The second gap of the optical superlattice −cos 2x − 0.8 cos 4x

An atom on the infinite line has H = −d²/dx² + V with V = −cos 2x − 0.8 cos 4x, of period π, in recoil units. Bound the gap between bands 2 and 3.

Bounds are rounded outwards (lower ones down, upper ones up). Percentages, and bounds on the gap for this V, come from the printed numbers.

V is even, so by Floquet theory gap n lies between the levels aₙ and bₙ that grow out of cos nx and sin nx. Here they are a₂ and b₂, of period π. Adding the amplitudes gives V ≥ v = −1.8.

a₂ is the second level among 1, cos 2x, cos 4x, …, where
V × 1 = −cos 2x − 0.8 cos 4x
V cos 2x = −0.5 − 0.4 cos 2x − 0.5 cos 4x − 0.4 cos 6x
V cos 4x = −0.4 − 0.5 cos 2x − 0.5 cos 6x − 0.4 cos 8x
Twice the mean of f(H − E)g, for f and g up to cos 4x, is the matrix

  [−2E, −1, −0.8]
  [−1, 3.6 − E, −0.5]
  [−0.8, −0.5, 16 − E]

At E = 3.7219 its pivots in Gaussian elimination (exact in sign) are −7.44, 0.0124 and −0.0216. As two are negative, min–max gives a₂ < 3.7219. On the omitted waves H − E ≥ q² + v − E, where q ≥ 6 is the wave number. So the Schur complement is at least the matrix minus Σ uuᵀ/(q² + v − E), with u each wave's column of couplings. For the lower bound take E = 3.7164:

omitted | u | denominator
cos 6x | (0, −0.4, −0.5) | 36 − 1.8 − 3.7164 = 30.4836
cos 8x | (0, 0, −0.4) | 64 − 1.8 − 3.7164 = 58.4836

The entries that change are
(2, 2): −0.1164 − 0.16/30.4836 ≈ −0.121648724
(2, 3): −0.5 − 0.2/30.4836 ≈ −0.506560905
(3, 3): 12.2836 − 0.25/30.4836 − 0.16/58.4836 ≈ 12.272663059

The pivots become −7.43, 0.0129 and 0.0124. As only one is negative, a₂ ≥ 3.7164.

b₂ is the lowest level among sin 2x, sin 4x, sin 6x, …, where
V sin 2x = 0.4 sin 2x − 0.5 sin 4x − 0.4 sin 6x
V sin 4x = −0.5 sin 2x − 0.5 sin 6x − 0.4 sin 8x
V sin 6x = −0.4 sin 2x − 0.5 sin 4x − 0.5 sin 8x − 0.4 sin 10x
Up to sin 6x the matrix is

  [4.4 − E, −0.5, −0.4]
  [−0.5, 16 − E, −0.5]
  [−0.4, −0.5, 36 − E]

At E = 4.3729 its pivots are 0.0271, 2.40 and −0.128. As one is negative, b₂ < 4.3729. For the lower bound take E = 4.3728:

omitted | u | denominator
sin 8x | (0, −0.4, −0.5) | 64 − 1.8 − 4.3728 = 57.8272
sin 10x | (0, 0, −0.4) | 100 − 1.8 − 4.3728 = 93.8272

The entries that change are
(2, 2): 11.6272 − 0.16/57.8272 ≈ 11.62443
(2, 3): −0.5 − 0.2/57.8272 ≈ −0.50346
(3, 3): 31.6272 − 0.25/57.8272 − 0.16/93.8272 ≈ 31.62117

The pivots become 0.0272, 2.43 and 0.372. As none is negative, b₂ ≥ 4.3728.

So 0.6509 ≤ b₂ − a₂ ≤ 0.6565. With other numbers of waves in each sector:

waves | a₂ | b₂ | uncertainty/gap | time
2 | [3.714, 3.734] | [4.3725, 4.3785] | 4.0% | 4 ms
3 | [3.7164, 3.7219] | [4.372866, 4.372878] | 0.84% | 6 ms
4 | [3.7167135, 3.7167200] | [4.37286723, 4.37286757] | 0.0010% | 2 ms
5 | [3.71671371, 3.71671401] | [4.37286724, 4.37286725] | 4.7×10⁻⁵% | 2 ms

The gap therefore lies in [0.65615323, 0.65615354].

Perturbatively, a₂ − b₂ is about twice the amplitude for scattering from wave number −2 to 2. Keeping only forward steps:
−2 → 0 → 2: (−0.5)×(−0.5)/4 ≈ 0.0625
−2 → 2: −0.4
Twice their sum is about −0.675, which is 1.03 times the true value.

Changing one amplitude:

amplitude of cos 4x | a₂ − b₂
0.8 | [0.901, 0.902]
0 | [0.121, 0.122]
−0.4 | [−0.268, −0.267]
−0.8 | [−0.657, −0.656]
−1.6 | [−1.44, −1.43]
−2.4 | [−2.21, −2.20]

The change of sign proves that gap 2 closes for some amplitude between −0.4 and 0.